A Coulomb centre in an anisotropic trap

A particle in three dimensions has H = p₁² + p₂² + p₃² − 1/r + x²/16 + 4y² + 4z², with ħ = 1 and momenta p₁, p₂, p₃ along x, y, z. Enclose its lowest energy E₀.

Bounds are rounded outwards (lower ones down, upper ones up). Gaps and percentages come from the rounded numbers as printed.

Split the coefficient of pᵢ² as sᵢ² + tᵢ². Expanding Σ‖(sᵢ∂ᵢ + κxᵢ/r)ψ‖² ≥ 0 gives Σsᵢ²pᵢ² ≥ (κ/r)Σsᵢ(1 − xᵢ²/r²) − κ², and the last sum is at least that of the two smallest sᵢ, so κ can be set to cancel the Coulomb term. The rest of each kinetic term goes to the trap, as t²p² + w²x² ≥ tw.

All of the kinetic energy: s = (1, 1, 1) needs κ = 1/(1 + 1) = 1/2, so E₀ ≥ −1/4 = −0.25.

One share for all axes: s = (3/5, 3/5, 3/5) leaves t = (4/5, 4/5, 4/5), and needs κ = 1/(3/5 + 3/5) = 5/6, so E₀ ≥ −25/36 + 1/5 + 8/5 + 8/5 = 487/180 > 2.70.

A radial state sees the averages over the axes, (−∇² + V) with V = 43r²/16 − 1/r; call the bracket's lowest level ε. The state ψ = e^(−a²r²/2) has ⟨rⁿ⁺²⟩/⟨rⁿ⟩ = (n + 3)/(2a²) and ⟨r⟩ = 2/(√π·a), and kinetic energy 3a²/2. So ⟨−∇² + V⟩ = 3a²/2 + 129/(32a²) − 2a/√π, which has a minimum near a = 1.39, and a = 4/3 gives ε ≤ 8/3 + 1161/512 − 8/(3√π) < 3.43. Hence E₀ ≤ ε ≤ 7579/1536 − 8/(3√π) < 3.43.

So 2.70 ≤ E₀ ≤ 3.43, a gap of 28% of the kinetic energy (2.57). Numerically (uncertified) E₀ ≈ 3.029. On the same scale the lower bounds −0.25 and 2.70 miss it by 128% and 13%, and the upper by 16%.